H₄³⁺ as a rhombus: a lower bound from the local energy, built term by term

An electron moves around these fixed nuclei, with positions (x, y, z) in bohr:
  1: charge 1 at (3.13, 0, 0)
  2: charge 1 at (−3.13, 0, 0)
  3: charge 1 at (0, 1.8, 0)
  4: charge 1 at (0, −1.8, 0)
E is the ground-state energy. In atomic units, without the constant repulsion between the nuclei, H = −∇²/2 + V, where V is the sum over the nuclei of −(charge)/(distance from the nucleus). Write Δ for ∇².
A variational calculation with many Gaussians gives E ≈ −1.4460 (computed). The task is to prove a lower bound without a basis set.

Terms that are alike share a coefficient, and are written as sums:
  Σ is over all the nuclei
  Σ_A is over nuclei 1 and 2
  Σ_B is over nuclei 3 and 4
  Σ_K is over the pairs (1, 3), (1, 4), (2, 3) and (2, 4), 3.6 apart
  Σ_L is over the pair (3, 4), 3.6 apart
  Σ_T is over the triples (1, 3, 4) and (2, 3, 4)
Inside a sum, a, b and d are the electron's distances from the first, second and third nucleus. So |∇a| = 1 and Δa = 2/a, and c = ∇a·∇b is the cosine of the angle between the directions to the two nuclei. Also r² = x² + y² + z².

The local energy of φ = exp(−S) is
  W = Hφ/φ = V + ΔS/2 − |∇S|²/2.
For any state ψ, integration by parts gives ⟨ψ|H − W|ψ⟩ = ∫|∇ψ − ψ∇φ/φ|²/2 ≥ 0, so E ≥ inf W (Barta's inequality). Here S must be finite inside the region. It may have cusps, but no kink across a surface, which would add a delta function to W. W is concave in the coefficients of S, so optimizing them is a convex problem with one constraint for each configuration, and only a few constraints are active. Adding a multiple of f to S changes W at the rate Δf/2 − ∇S·∇f. It can raise the best bound by at most its coefficient times the sum of these rates, weighted by the active constraints' Lagrange multipliers. Limits are for ε → 0⁺. Where W diverges, the constraint is that its leading coefficient is not negative, and the rates are those of that coefficient. The rates use the printed coefficients. Multipliers and optimized values are only computed. The multipliers add up to 1, apart from those where W diverges, and negligible ones are left out. “Proved” means that W ≥ the bound was verified for all configurations by interval arithmetic on boxes, with 1/r as a coordinate far away, and with each pole bounded through its coefficient. Proved bounds are rounded down, and the gaps and their percentages come from the bounds and E as printed.

Start with S = α Σ_A(a) + β Σ_B(a), a product of orbitals on all the nuclei. W's poles at the nuclei must not be negative, so α ≥ 1 and β ≥ 1. But far away all the ∇a are parallel, so |∇S|² tends to at least 16, and the best bound is only −8. S needs each cusp only near its own nucleus.

Each new term comes from a scan of simple ones, with additive constants sized from the variational calculation. Every candidate in turn is added, with all the coefficients roughly optimized, and one is picked by how close its bound comes to the computed E, with a penalty for a long formula. The other candidates shown are sampled afterwards, favouring those that gain, but leaving out any that beat it or nearly tie. Pairs of the candidates shown are tried too, though some may be skipped. A pair is kept only if it looks clearly better than those tried that include the term picked and have no tiny coefficient. The search also tries dropping a term that it added earlier, or changing any additive constant in it. These tries are reported only when they are adopted.

Round 1. About 150 candidates are tried for a term γf, including these:
  f = Σ_L(1/(a + b)), Δf = Σ_L(−2/(a(a + b)²) − 2/(b(a + b)²) + 4(1 + c)/(a + b)³).
  f = Σ_B(a²/(5 + a)), Δf = Σ_B(6/(5 + a) − 6a/(5 + a)² + 2a²/(5 + a)³).
  f = Σ_A(a²/(5 + a)), Δf = Σ_A(6/(5 + a) − 6a/(5 + a)² + 2a²/(5 + a)³).
  f = y²/(2 + r²), Δf = 2/(2 + r²) − 14y²/(2 + r²)² + 8r²y²/(2 + r²)³.
  f = Σ_A(ln(5 + a²)), Δf = Σ_A(6/(5 + a²) − 4a²/(5 + a²)²).
  f = ln(Σ(exp(−0.8a))), for which, with m for the sum, ∇m = Σ((−0.8 exp(−0.8a))∇a), Δm = Σ((0.64 − 1.6/a) exp(−0.8a)) and Δf = Δm/m − |∇m|²/m².
With all the coefficients optimized again:
  f | best γ | bound
  Σ_L(1/(a + b)) | −6.9 | −5.15
  Σ_B(a²/(5 + a)) | −3.7 | −1.98
  Σ_A(a²/(5 + a)) | −3.6 | −2.00
  y²/(2 + r²) | no gain (meaning under about 1% of what is left to gain)
  Σ_A(ln(5 + a²)) | no gain
  ln(Σ(exp(−0.8a))) | −1.4 | −1.51
Keep ln(Σ(exp(−0.8a))), so that S = α Σ_A(a) + β Σ_B(a) + γ ln(Σ(exp(−0.8a))).
With γ = −1.35, β = 0.11 and α = 0.036, E ≥ −1.51 is proved, which leaves a gap of 0.064 to the computed E.

Round 2. About 140 candidates are tried for a term δf, including these:
  f = ln(2 Σ_A(exp(−1.2a)) + Σ_B(exp(−1.2a))).
  f = ln(1.5 Σ_A(exp(−a)) + Σ_B(exp(−a))).
  f = Σ_B(a²/(2 + a)), Δf = Σ_B(6/(2 + a) − 6a/(2 + a)² + 2a²/(2 + a)³).
  f = Σ_B(a²/(5 + a)).
With all the coefficients optimized again:
  f | best δ | bound
  ln(2 Σ_A(exp(−1.2a)) + Σ_B(exp(−1.2a))) | 0.25 | −1.490
  ln(1.5 Σ_A(exp(−a)) + Σ_B(exp(−a))) | 0.71 | −1.486
  Σ_B(a²/(2 + a)) | 0.083 | −1.503
  Σ_B(a²/(5 + a)) | 0.19 | −1.497
Keep ln(1.5 Σ_A(exp(−a)) + Σ_B(exp(−a))), so that S = α Σ_A(a) + β Σ_B(a) + γ ln(Σ(exp(−0.8a))) + δ ln(1.5 Σ_A(exp(−a)) + Σ_B(exp(−a))).
With δ = 0.7, γ = −2.33, β = 0.08 and α = 0.01, E ≥ −1.487 is proved, which leaves a gap of 0.041.
At the optimum, the active constraints are:
  (1) (0, 1.44, 0.98), 1.0 from nucleus 3: multiplier 0.89
  (2) (0, 2.38, 0), 0.58 from nucleus 3: multiplier 0.11
  (3) (3.13 + ε, 0, 0), on nucleus 1: εW → α − 0.716γ − 0.963δ − 1 (to three digits), multiplier 0.094

Round 3. About 130 candidates are tried for a term ηf, including these:
  f = Σ_B(ln(2 + a)), Δf = Σ_B(2/(a(2 + a)) − 1/(2 + a)²).
  f = x²/(5 + r²), Δf = 2/(5 + r²) − 14x²/(5 + r²)² + 8r²x²/(5 + r²)³.
  f = Σ_B(a²/(5 + a)).
  f = x²/(2 + r²), Δf = 2/(2 + r²) − 14x²/(2 + r²)² + 8r²x²/(2 + r²)³.
  f = ln(Σ(1/(3 + a))), for which, with m for the sum, ∇m = Σ((−1/(3 + a)²)∇a), Δm = Σ(2/(3 + a)³ − 2/(a(3 + a)²)) and Δf = Δm/m − |∇m|²/m².
With all the coefficients optimized again:
  f | rates at (1), (2), (3) | weighted sum | best η | bound
  Σ_B(ln(2 + a)) | −0.047, −0.083, 0 | −0.051 | −0.39 | −1.472
  x²/(5 + r²) | 0.12, 0.094, 0 | 0.12 | 0.025 | −1.484
  Σ_B(a²/(5 + a)) | 0.18, −0.47, 0 | 0.11 | 0.23 | −1.470
  x²/(2 + r²) | 0.20, 0.13, 0 | 0.19 | 0.0081 | −1.485
  ln(Σ(1/(3 + a))) | 0.023, 0.038, −0.15 | 0.011 | 1.1 | −1.476
Keep Σ_B(a²/(5 + a)), so that S = α Σ_A(a) + β Σ_B(a) + γ ln(Σ(exp(−0.8a))) + δ ln(1.5 Σ_A(exp(−a)) + Σ_B(exp(−a))) + η Σ_B(a²/(5 + a)).
With η = 0.23, δ = 0.8, γ = −2.56, β = −0.032 and α = −0.031, E ≥ −1.471 is proved, which leaves a gap of 0.025.
At the optimum, the active constraints are:
  (1) (1.3, 0, 0.9), 2.0 from nucleus 1: multiplier 0.72
  (2) (0, 2.46, 0), 0.66 from nucleus 3: multiplier 0.16
  (3) (0, 1.5, 1.5), 1.5 from nucleus 3: multiplier 0.08
  (4) (3.9, 0, 0), 0.77 from nucleus 1: multiplier 0.04
  (5) (ε, 1.8, 0), on nucleus 3: εW → β − 0.685γ − 0.902δ − 1 (to three digits), multiplier 0.14

Round 4. About 120 candidates are tried for a term ζf, including these:
  f = Σ_K((a − b)⁴), Δf = Σ_K(8(a − b)³/a − 8(a − b)³/b + 24(1 − c)(a − b)²).
  f = Σ_L(ln(5 + (a − b)²)), Δf = Σ_L(4(a − b)/(a(5 + (a − b)²)) − 4(a − b)/(b(5 + (a − b)²)) + 4(1 − c)/(5 + (a − b)²) + 8(a − b)²(c − 1)/(5 + (a − b)²)²).
  f = y²/(5 + r²)², Δf = 2/(5 + r²)² − 28y²/(5 + r²)³ + 24r²y²/(5 + r²)⁴.
  f = x²y²/(2 + r²)², Δf = 2x²/(2 + r²)² + 2y²/(2 + r²)² − 44x²y²/(2 + r²)³ + 24r²x²y²/(2 + r²)⁴.
  f = Σ_K(ln(a² + b²)), Δf = Σ_K(12/(a² + b²) − 4a²/(a² + b²)² − 4b²/(a² + b²)² − 8abc/(a² + b²)²).
One more from the sample is left out, because its weighted sum of rates is unreliable.
With all the coefficients optimized again:
  f | rates at (1), (2), (3), (4), (5) | weighted sum | best ζ | bound
  Σ_K((a − b)⁴) | 30, −120, 94, −320, −380 | −56 | −0.00020 | −1.4643
  Σ_L(ln(5 + (a − b)²)) | 0.45, −0.51, 0.013, 0.14, −0.40 | 0.19 | 0.056 | −1.4661
  y²/(5 + r²)² | 0.018, −0.020, 0.0024, 0.0024, 0 | 0.010 | 1.0 | −1.4640
  x²y²/(2 + r²)² | 0.083, 0.093, 0.053, 0.051, 0 | 0.081 | 0.13 | −1.4636
  Σ_K(ln(a² + b²)) | 0.46, −1.4, −0.76, −1.9, 0 | −0.030 | no gain
Keep x²y²/(2 + r²)², so that S = α Σ_A(a) + β Σ_B(a) + γ ln(Σ(exp(−0.8a))) + δ ln(1.5 Σ_A(exp(−a)) + Σ_B(exp(−a))) + η Σ_B(a²/(5 + a)) + ζx²y²/(2 + r²)².
With ζ = 0.13, η = 0.2, δ = 0.95, γ = −2.777, β = −0.045 and α = −0.014, E ≥ −1.4641 is proved, which leaves a gap of 0.018.
At the optimum, the active constraints are:
  (1) (1.53, 0, 1.06), 1.9 from nucleus 1: multiplier 0.49
  (2) (0.83, 2.09, 0), 0.88 from nucleus 3: multiplier 0.35
  (3) (0, 0, 1.4), 2.3 from nuclei 3 and 4: multiplier 0.16
  (4) (ε, 1.8, 0), on nucleus 3: εW → β − 0.685γ − 0.902δ − 1 (to three digits), multiplier 0.18

Round 5. About 120 candidates are tried for a term κf, including these:
  f = Σ_T(ln(a² + b² + d²)).
  f = Σ_L(ln(a + b)), Δf = Σ_L(2/(a(a + b)) + 2/(b(a + b)) − 2(1 + c)/(a + b)²).
  f = 1/Σ(a), for which, with m for the sum, ∇m = Σ((1)∇a), Δm = Σ(2/a) and Δf = 2|∇m|²/m³ − Δm/m².
  f = Σ_K(ln(a + b)), Δf = Σ_K(2/(a(a + b)) + 2/(b(a + b)) − 2(1 + c)/(a + b)²).
  f = Σ_B(ln(0.5 + a²)), Δf = Σ_B(6/(0.5 + a²) − 4a²/(0.5 + a²)²).
  f = y²/(2 + r²).
  f = Σ_K((a − b)⁴).
With all the coefficients optimized again:
  f | rates at (1), (2), (3), (4) | weighted sum | best κ | bound
  Σ_T(ln(a² + b² + d²)) | 0.10, −0.38, 0.00013, 0 | −0.084 | −0.029 | −1.4620
  Σ_L(ln(a + b)) | −0.042, −0.16, −0.053, 0.28 | −0.035 | −0.14 | −1.4599
  1/Σ(a) | 0.0011, 0.0089, 0.0038, −0.0085 | 0.0027 | 1.4 | −1.4610
  Σ_K(ln(a + b)) | −0.013, −0.30, −0.20, 0.55 | −0.044 | −0.057 | −1.4617
  Σ_B(ln(0.5 + a²)) | −0.25, −0.37, −0.35, 0 | −0.31 | −0.012 | −1.4612
  y²/(2 + r²) | 0.18, −0.23, 0.25, 0 | 0.048 | 0.049 | −1.4624
  Σ_K((a − b)⁴) | 38, −64, 48, −380 | −65 | −0.00014 | −1.4569
Keep Σ_K((a − b)⁴), so that S = α Σ_A(a) + β Σ_B(a) + γ ln(Σ(exp(−0.8a))) + δ ln(1.5 Σ_A(exp(−a)) + Σ_B(exp(−a))) + η Σ_B(a²/(5 + a)) + ζx²y²/(2 + r²)² + κ Σ_K((a − b)⁴).
With κ = −0.00014, ζ = 0.11, η = 0.31, δ = 0.8, γ = −2.514, β = −0.0534 and α = −0.0486, E ≥ −1.4573 is proved, which leaves a gap of 0.011.

In all, S = −0.0486 Σ_A(a) − 0.0534 Σ_B(a) − 2.514 ln(Σ(exp(−0.8a))) + 0.8 ln(1.5 Σ_A(exp(−a)) + Σ_B(exp(−a))) + 0.31 Σ_B(a²/(5 + a)) + 0.11x²y²/(2 + r²)² − 0.00014 Σ_K((a − b)⁴)
gives E ≥ −1.4573. The gap is 0.78% of the binding energy, −E.